Order of two Bloch levels at U in an orthorhombic lattice with space group Pbcm

A particle in the infinite continuum has H = −∇² + V, with

V = 0.5 C₁ − 0.5 C₂ − 0.4 C₃
C₁ = cos x
C₂ = sin x sin y
C₃ = sin 2y sin z

The coordinates are the phases bᵢ·r of the cell's reciprocal basis, so ∇² = ∂x² + 0.75∂y² + 1.25∂z², with energies in units of ħ²b₁²/2m. Reciprocal vectors G = (h, j, l) have integer entries, and |G|² = h² + 0.75j² + 1.25l².

At Bloch vector k = (1/2, 0, 1/2), sector A is even under (x, y, z) → (−x, y + π, z), and odd under (x, −y + π, −z). Sector B is odd under (−x, y + π, z) and (−x, y + π, −z + π). Bound their lowest levels, E_A and E_B, and Δ = E_B − E_A.

Bounds are rounded outwards (lower ones down, upper ones up), and each term in a sum's upper bound is rounded up. Percentages, and bounds on Δ for this V, come from the printed numbers.

Term by term V ≥ −(0.5×1 + 0.5×1 + 0.4×1) = −1.4, and subdividing the cell proves V ≥ v = −1.03.

Sector A has symmetrized waves of kinetic energy 0.5625, 1.3125, 1.3125, …, of which ten are needed.

function | kinetic energy t | mean square
f₁ = cos(x/2) sin(z/2) | 0.5625 | 1/4
f₂ = sin(x/2) cos(y + z/2) | 1.3125 | 1/4
f₃ = sin(x/2) cos(y − z/2) | 1.3125 | 1/4
f₄ = cos(3x/2) sin(z/2) | 2.5625 | 1/4
f₅ = sin(3x/2) cos(y + z/2) | 3.3125 | 1/4
f₆ = sin(3x/2) cos(y − z/2) | 3.3125 | 1/4
f₇ = cos(x/2) sin(2y + z/2) | 3.5625 | 1/4
f₈ = cos(x/2) sin(2y − z/2) | 3.5625 | 1/4
f₉ = cos(x/2) sin(2y + 3z/2) | 6.0625 | 1/4
f₁₀ = cos(x/2) sin(2y − 3z/2) | 6.0625 | 1/4

C₁f₁ = (1/2) f₁ + (1/2) f₄
C₂f₁ = −(1/4) f₂ + (1/4) f₃ − (1/4) f₅ + (1/4) f₆
C₃f₁ = (1/4) f₇ + (1/4) f₈ − (1/4) f₉ − (1/4) f₁₀
Vf₁ = 0.25 f₁ + 0.125 f₂ − 0.125 f₃ + 0.25 f₄ + 0.125 f₅ − 0.125 f₆ − 0.1 f₇ − 0.1 f₈ + 0.1 f₉ + 0.1 f₁₀

So f₁ has energy θ = 0.5625 + 0.25 = 0.8125, and squared couplings (after normalization) w₂ = 0.125² = 0.015625, w₃ = 0.125² = 0.015625, w₄ = 0.25² = 0.0625, w₅ = 0.125² = 0.015625, w₆ = 0.125² = 0.015625, w₇ = 0.1² = 0.01, w₈ = 0.1² = 0.01, w₉ = 0.1² = 0.01 and w₁₀ = 0.1² = 0.01. Orthogonal to f₁, H ≥ t + v ≥ 1.3125 − 1.03 = 0.2825. By the Schur complement, any E below 0.2825 with Σ w/(t + v − E) ≤ θ − E is a lower bound. At E = 0.22 the sum is 0.03125/0.0625 + 0.0625/1.3125 + 0.03125/2.0625 + 0.02/2.3125 + 0.02/4.8125 ≤ 0.500 + 0.048 + 0.016 + 0.009 + 0.005 = 0.578, and θ − E = 0.5925, so E_A ≥ 0.22. Temple's inequality gives nothing from f₁, since 0.2825, the bound on the sector's second level, doesn't exceed θ. V averages 0 in f₄, so f₁ + u f₄ has energy (0.8125 + 0.5 u + 2.5625 u²)/(1 + u²), and u = −0.14 gives E_A ≤ 0.78.

Sector B starts at t = 0.5625, 1.3125, 1.3125, …, of which ten are needed.

function | t | mean square
g₁ = sin(x/2) cos(z/2) + sin(x/2) sin(z/2) | 0.5625 | 1/2
g₂ = cos(x/2) cos(y + z/2) − cos(x/2) sin(y − z/2) | 1.3125 | 1/2
g₃ = cos(x/2) sin(y + z/2) + cos(x/2) cos(y − z/2) | 1.3125 | 1/2
g₄ = sin(3x/2) cos(z/2) + sin(3x/2) sin(z/2) | 2.5625 | 1/2
g₅ = cos(3x/2) cos(y + z/2) − cos(3x/2) sin(y − z/2) | 3.3125 | 1/2
g₆ = cos(3x/2) sin(y + z/2) + cos(3x/2) cos(y − z/2) | 3.3125 | 1/2
g₇ = sin(x/2) sin(2y + z/2) + sin(x/2) cos(2y − z/2) | 3.5625 | 1/2
g₈ = sin(x/2) cos(2y + z/2) − sin(x/2) sin(2y − z/2) | 3.5625 | 1/2
g₉ = sin(x/2) sin(2y + 3z/2) − sin(x/2) cos(2y − 3z/2) | 6.0625 | 1/2
g₁₀ = sin(x/2) cos(2y + 3z/2) + sin(x/2) sin(2y − 3z/2) | 6.0625 | 1/2

C₁g₁ = −(1/2) g₁ + (1/2) g₄
C₂g₁ = −(1/4) g₂ + (1/4) g₃ + (1/4) g₅ − (1/4) g₆
C₃g₁ = (1/4) g₇ − (1/4) g₈ − (1/4) g₉ − (1/4) g₁₀
Vg₁ = −0.25 g₁ + 0.125 g₂ − 0.125 g₃ + 0.25 g₄ − 0.125 g₅ + 0.125 g₆ − 0.1 g₇ + 0.1 g₈ + 0.1 g₉ + 0.1 g₁₀

Here θ = 0.5625 − 0.25 = 0.3125, and w₂ = 0.125² = 0.015625, w₃ = 0.125² = 0.015625, w₄ = 0.25² = 0.0625, w₅ = 0.125² = 0.015625, w₆ = 0.125² = 0.015625, w₇ = 0.1² = 0.01, w₈ = 0.1² = 0.01, w₉ = 0.1² = 0.01 and w₁₀ = 0.1² = 0.01. E must stay below 1.3125 − 1.03 = 0.2825. At E = 0.08 the sum is 0.03125/0.2025 + 0.0625/1.4525 + 0.03125/2.2025 + 0.02/2.4525 + 0.02/4.9525 ≤ 0.155 + 0.044 + 0.015 + 0.009 + 0.005 = 0.228, and θ − E = 0.2325, so E_B ≥ 0.08. Temple fails, as 0.2825 ≤ θ. V averages 0 in g₄, so g₁ + u g₄ has energy (0.3125 + 0.5 u + 2.5625 u²)/(1 + u²), and u = −0.11 gives E_B ≤ 0.29.

So far −0.7 ≤ Δ ≤ 0.07, which leaves the order open. Now let P project on a sector's n functions of least kinetic energy, listed above or not. Ritz's upper bound ignores the rest. Schur's lower bound keeps the couplings to them, but lowers V to −1.03 among them. Aronszajn's lowers W = V + 1.03 ≥ 0 to WP(PWP)⁻¹PW, and also bounds the second level, which Temple's inequality needs.

sector | n | Ritz (upper) | Schur | Aronszajn | Temple | (upper − best lower)/splitting | time
A | 1 | 0.82 | 0.22 | 0.24 | no bound | 141% | 4 ms
A | 3 | 0.72 | 0.59 | 0.61 | 0.10 | 27% | 4 ms
A | 7 | 0.666 | 0.646 | 0.647 | 0.494 | 4.6% | 4 ms
A | 16 | 0.6566 | 0.6516 | 0.6517 | 0.5806 | 1.2% | 4 ms
A | 37 | 0.652530 | 0.652517 | 0.652517 | 0.652088 | 0.0032% | 8 ms
A | 83 | 0.65251885 | 0.65251836 | 0.65251836 | 0.65249101 | 0.00012% | 16 ms
B | 1 | 0.32 | 0.08 | 0.11 | no bound | 51% | 4 ms
B | 3 | 0.288 | 0.215 | 0.221 | 0.156 | 16% | 4 ms
B | 7 | 0.252 | 0.238 | 0.238 | 0.214 | 3.4% | 5 ms
B | 16 | 0.2450 | 0.2405 | 0.2405 | 0.2261 | 1.1% | 5 ms
B | 37 | 0.241098 | 0.241079 | 0.241080 | 0.240925 | 0.0044% | 8 ms
B | 83 | 0.24108154 | 0.24108115 | 0.24108115 | 0.24107538 | 9.5×10⁻⁵% | 17 ms

Hence −0.41143770 ≤ Δ ≤ −0.41143682, and B is lower. Among all the levels at this k (uncertified), E_A is shared by bands 3 and 4 and E_B is shared by bands 1 and 2.

First-order perturbation theory gives Δ = −0.5. Second order gives 0.8125 − 0.03125/0.75 − 0.0625/2 − 0.03125/2.75 − 0.02/3 − 0.02/5.5 ≈ 0.718 for A, which is provably too high, by about 16% of |Δ|. For B it gives 0.3125 − 0.03125/0.75 − 0.0625/2 − 0.03125/2.75 − 0.02/3 − 0.02/5.5 ≈ 0.218, which is provably too low, by about 5.6% of |Δ|.

With λV in place of V, second order predicts Δ ≈ −0.5 λ.

λ | predicted | certified Δ
−1 | 0.500 | [0.411, 0.412]
0.25 | −0.125 | [−0.124, −0.123]
0.5 | −0.250 | [−0.241, −0.240]
1 | −0.500 | [−0.412, −0.411]
2 | −1.00 | [−0.443, −0.442]
4 | −2.00 | [−0.308, −0.307]